Order of two Bloch levels at k = (1/2, 0, 1/2) in a body-centred tetragonal lattice with space group I4/m

A particle in the infinite continuum has H = −∇² + V, with

V = −0.5 C₁ + 0.5 C₂ − 0.2 C₃
C₁ = cos x cos z + cos y cos z
C₂ = cos x cos y
C₃ = cos(2x − y) cos z + cos(x + 2y) cos z

The coordinates are the phases bᵢ·r of the conventional cell's reciprocal basis, so ∇² = ∂x² + ∂y² + 0.75∂z², with energies in units of ħ²b₁²/2m. Reciprocal vectors G = (h, j, l) have integer entries with h + j + l even, and |G|² = h² + j² + 0.75l².

At Bloch vector k = (1/2, 0, 1/2), sector A is odd under (x, y, z) → (−x, −y, −z). Sector B is even under (−x, −y, −z). Bound their lowest levels, E_A and E_B, and Δ = E_B − E_A.

Bounds are rounded outwards (lower ones down, upper ones up), and each term in a sum's upper bound is rounded up. Percentages, and bounds on Δ for this V, come from the printed numbers.

Term by term V ≥ −(0.5×2 + 0.5×1 + 0.2×2) = −1.9, and subdividing the cell proves V ≥ v = −0.901.

Sector A has symmetrized waves of kinetic energy 0.4375, 1.4375, 1.4375, …, of which 17 are needed.

function | kinetic energy t | mean square
f₁ = sin(x/2 + z/2) | 0.4375 | 1/2
f₂ = sin(x/2 + y − z/2) | 1.4375 | 1/2
f₃ = sin(x/2 − y − z/2) | 1.4375 | 1/2
f₄ = sin(x/2 − 3z/2) | 1.9375 | 1/2
f₅ = sin(3x/2 − z/2) | 2.4375 | 1/2
f₆ = sin(x/2 + y + 3z/2) | 2.9375 | 1/2
f₇ = sin(x/2 − y + 3z/2) | 2.9375 | 1/2
f₈ = sin(3x/2 + y + z/2) | 3.4375 | 1/2
f₉ = sin(3x/2 − y + z/2) | 3.4375 | 1/2
f₁₀ = sin(3x/2 + 3z/2) | 3.9375 | 1/2
f₁₁ = sin(x/2 + 2y + z/2) | 4.4375 | 1/2
f₁₂ = sin(3x/2 − y − 3z/2) | 4.9375 | 1/2
f₁₃ = sin(x/2 + 2y − 3z/2) | 5.9375 | 1/2
f₁₄ = sin(3x/2 + 2y − z/2) | 6.4375 | 1/2
f₁₅ = sin(5x/2 − y − z/2) | 7.4375 | 1/2
f₁₆ = sin(3x/2 + 2y + 3z/2) | 7.9375 | 1/2
f₁₇ = sin(5x/2 − y + 3z/2) | 8.9375 | 1/2

C₁f₁ = −(1/4) f₁ + (1/4) f₂ + (1/4) f₃ − (1/4) f₄ + (1/4) f₅ + (1/4) f₆ + (1/4) f₇ + (1/4) f₁₀
C₂f₁ = −(1/4) f₂ − (1/4) f₃ + (1/4) f₈ + (1/4) f₉
C₃f₁ = −(1/4) f₉ − (1/4) f₁₁ − (1/4) f₁₂ − (1/4) f₁₃ + (1/4) f₁₄ + (1/4) f₁₅ + (1/4) f₁₆ + (1/4) f₁₇
Vf₁ = 0.125 f₁ − 0.25 f₂ − 0.25 f₃ + 0.125 f₄ − 0.125 f₅ − 0.125 f₆ − 0.125 f₇ + 0.125 f₈ + 0.175 f₉ − 0.125 f₁₀ + 0.05 f₁₁ + 0.05 f₁₂ + 0.05 f₁₃ − 0.05 f₁₄ − 0.05 f₁₅ − 0.05 f₁₆ − 0.05 f₁₇

So f₁ has energy θ = 0.4375 + 0.125 = 0.5625, and squared couplings (after normalization) w₂ = 0.25² = 0.0625, w₃ = 0.25² = 0.0625, w₄ = 0.125² = 0.015625, w₅ = 0.125² = 0.015625, w₆ = 0.125² = 0.015625, w₇ = 0.125² = 0.015625, w₈ = 0.125² = 0.015625, w₉ = 0.175² = 0.030625, w₁₀ = 0.125² = 0.015625, w₁₁ = 0.05² = 0.0025, w₁₂ = 0.05² = 0.0025, w₁₃ = 0.05² = 0.0025, w₁₄ = 0.05² = 0.0025, w₁₅ = 0.05² = 0.0025, w₁₆ = 0.05² = 0.0025 and w₁₇ = 0.05² = 0.0025. Orthogonal to f₁, H ≥ t + v ≥ 1.4375 − 0.901 = 0.5365. By the Schur complement, any E below 0.5365 with Σ w/(t + v − E) ≤ θ − E is a lower bound. At E = 0.15 the sum is 0.125/0.3865 + 0.015625/0.8865 + 0.015625/1.3865 + 0.03125/1.8865 + 0.04625/2.3865 + 0.015625/2.8865 + 0.0025/3.3865 + 0.0025/3.8865 + 0.0025/4.8865 + 0.0025/5.3865 + 0.0025/6.3865 + 0.0025/6.8865 + 0.0025/7.8865 ≤ 0.324 + 0.018 + 0.012 + 0.017 + 0.020 + 0.006 + 0.001 + 0.001 + 0.001 + 0.001 + 0.001 + 0.001 + 0.001 = 0.404, and θ − E = 0.4125, so E_A ≥ 0.15. Temple's inequality gives nothing from f₁, since 0.5365, the bound on the sector's second level, doesn't exceed θ. V averages 0.05 in f₂, so f₁ + u f₂ has energy (0.5625 − 0.5 u + 1.4875 u²)/(1 + u²), and u = 0.25 gives E_A ≤ 0.50.

Sector B starts at t = 0.4375, 1.4375, 1.4375, …, of which 17 are needed.

function | t | mean square
g₁ = cos(x/2 + z/2) | 0.4375 | 1/2
g₂ = cos(x/2 + y − z/2) | 1.4375 | 1/2
g₃ = cos(x/2 − y − z/2) | 1.4375 | 1/2
g₄ = cos(x/2 − 3z/2) | 1.9375 | 1/2
g₅ = cos(3x/2 − z/2) | 2.4375 | 1/2
g₆ = cos(x/2 + y + 3z/2) | 2.9375 | 1/2
g₇ = cos(x/2 − y + 3z/2) | 2.9375 | 1/2
g₈ = cos(3x/2 + y + z/2) | 3.4375 | 1/2
g₉ = cos(3x/2 − y + z/2) | 3.4375 | 1/2
g₁₀ = cos(3x/2 + 3z/2) | 3.9375 | 1/2
g₁₁ = cos(x/2 + 2y + z/2) | 4.4375 | 1/2
g₁₂ = cos(3x/2 − y − 3z/2) | 4.9375 | 1/2
g₁₃ = cos(x/2 + 2y − 3z/2) | 5.9375 | 1/2
g₁₄ = cos(3x/2 + 2y − z/2) | 6.4375 | 1/2
g₁₅ = cos(5x/2 − y − z/2) | 7.4375 | 1/2
g₁₆ = cos(3x/2 + 2y + 3z/2) | 7.9375 | 1/2
g₁₇ = cos(5x/2 − y + 3z/2) | 8.9375 | 1/2

C₁g₁ = (1/4) g₁ + (1/4) g₂ + (1/4) g₃ + (1/4) g₄ + (1/4) g₅ + (1/4) g₆ + (1/4) g₇ + (1/4) g₁₀
C₂g₁ = (1/4) g₂ + (1/4) g₃ + (1/4) g₈ + (1/4) g₉
C₃g₁ = (1/4) g₉ + (1/4) g₁₁ + (1/4) g₁₂ + (1/4) g₁₃ + (1/4) g₁₄ + (1/4) g₁₅ + (1/4) g₁₆ + (1/4) g₁₇
Vg₁ = −0.125 g₁ − 0.125 g₄ − 0.125 g₅ − 0.125 g₆ − 0.125 g₇ + 0.125 g₈ + 0.075 g₉ − 0.125 g₁₀ − 0.05 g₁₁ − 0.05 g₁₂ − 0.05 g₁₃ − 0.05 g₁₄ − 0.05 g₁₅ − 0.05 g₁₆ − 0.05 g₁₇

Here θ = 0.4375 − 0.125 = 0.3125, and w₄ = 0.125² = 0.015625, w₅ = 0.125² = 0.015625, w₆ = 0.125² = 0.015625, w₇ = 0.125² = 0.015625, w₈ = 0.125² = 0.015625, w₉ = 0.075² = 0.005625, w₁₀ = 0.125² = 0.015625, w₁₁ = 0.05² = 0.0025, w₁₂ = 0.05² = 0.0025, w₁₃ = 0.05² = 0.0025, w₁₄ = 0.05² = 0.0025, w₁₅ = 0.05² = 0.0025, w₁₆ = 0.05² = 0.0025 and w₁₇ = 0.05² = 0.0025. E must stay below 1.4375 − 0.901 = 0.5365. At E = 0.244 the sum is 0.015625/0.7925 + 0.015625/1.2925 + 0.03125/1.7925 + 0.02125/2.2925 + 0.015625/2.7925 + 0.0025/3.2925 + 0.0025/3.7925 + 0.0025/4.7925 + 0.0025/5.2925 + 0.0025/6.2925 + 0.0025/6.7925 + 0.0025/7.7925 ≤ 0.0198 + 0.0121 + 0.0175 + 0.0093 + 0.0056 + 0.0008 + 0.0007 + 0.0006 + 0.0005 + 0.0004 + 0.0004 + 0.0004 = 0.0681, and θ − E = 0.0685, so E_B ≥ 0.244. Temple's inequality, with variance Σw = 0.116875, gives 0.3125 − 0.116875/0.224 ≥ −0.210. V averages 0 in g₄, so g₁ + u g₄ has energy (0.3125 − 0.25 u + 1.9375 u²)/(1 + u²), and u = 0.076 gives E_B ≤ 0.303.

So far −0.256 ≤ Δ ≤ 0.153, which leaves the order open. Now let P project on a sector's n functions of least kinetic energy, listed above or not. Ritz's upper bound ignores the rest. Schur's lower bound keeps the couplings to them, but lowers V to −0.901 among them. Aronszajn's lowers W = V + 0.901 ≥ 0 to WP(PWP)⁻¹PW, and also bounds the second level, which Temple's inequality needs.

sector | n | Ritz (upper) | Schur | Aronszajn | Temple | (upper − best lower)/splitting | time
A | 1 | 0.57 | 0.15 | 0.23 | no bound | 218% | 3 ms
A | 3 | 0.453 | 0.409 | 0.413 | 0.315 | 26% | 3 ms
A | 7 | 0.443 | 0.423 | 0.424 | 0.384 | 12% | 3 ms
A | 19 | 0.4301 | 0.4286 | 0.4286 | 0.4199 | 0.96% | 6 ms
A | 46 | 0.428808 | 0.428769 | 0.428769 | 0.428332 | 0.025% | 11 ms
A | 105 | 0.42877260 | 0.42877247 | 0.42877247 | 0.42876984 | 8.3×10⁻⁵% | 28 ms
B | 1 | 0.313 | 0.244 | 0.250 | −0.210 | 40% | 4 ms
B | 3 | 0.313 | 0.244 | 0.250 | 0.139 | 40% | 5 ms
B | 7 | 0.285 | 0.268 | 0.269 | 0.233 | 10% | 4 ms
B | 19 | 0.2742 | 0.2726 | 0.2726 | 0.2635 | 1.0% | 6 ms
B | 46 | 0.272817 | 0.272804 | 0.272804 | 0.272652 | 0.0083% | 11 ms
B | 105 | 0.27280531 | 0.27280516 | 0.27280516 | 0.27280223 | 9.6×10⁻⁵% | 30 ms

Hence −0.15596744 ≤ Δ ≤ −0.15596716, and B is lower. Among all the levels at this k (uncertified), E_A is band 2 and E_B is band 1.

First-order perturbation theory gives Δ = −0.25. Second order gives 0.5625 − 0.125/1 − 0.015625/1.5 − 0.015625/2 − 0.03125/2.5 − 0.04625/3 − 0.015625/3.5 − 0.0025/4 − 0.0025/4.5 − 0.0025/5.5 − 0.0025/6 − 0.0025/7 − 0.0025/7.5 − 0.0025/8.5 ≈ 0.3839 for A, which is provably too low, by about 29% of |Δ|. For B it gives 0.3125 − 0.015625/1.5 − 0.015625/2 − 0.03125/2.5 − 0.02125/3 − 0.015625/3.5 − 0.0025/4 − 0.0025/4.5 − 0.0025/5.5 − 0.0025/6 − 0.0025/7 − 0.0025/7.5 − 0.0025/8.5 ≈ 0.2672, which is provably too low, by about 3.6% of |Δ|.

By Hellmann–Feynman, ⟨C⟩ is a level's slope in that term's amplitude. The means in the converged states are uncertified, and the last column is proved.

term | mean in f₁ | in state A | in g₁ | in state B | Δ without the term
C₁ | −1/4 | −0.01 | 1/4 | 0.38 | [0.00464, 0.00465]
C₂ | 0 | −0.21 | 0 | −0.01 | [−0.276, −0.275]
C₃ | 0 | 0.02 | 0 | 0.02 | [−0.155, −0.154]

Removing C₁ reverses the order.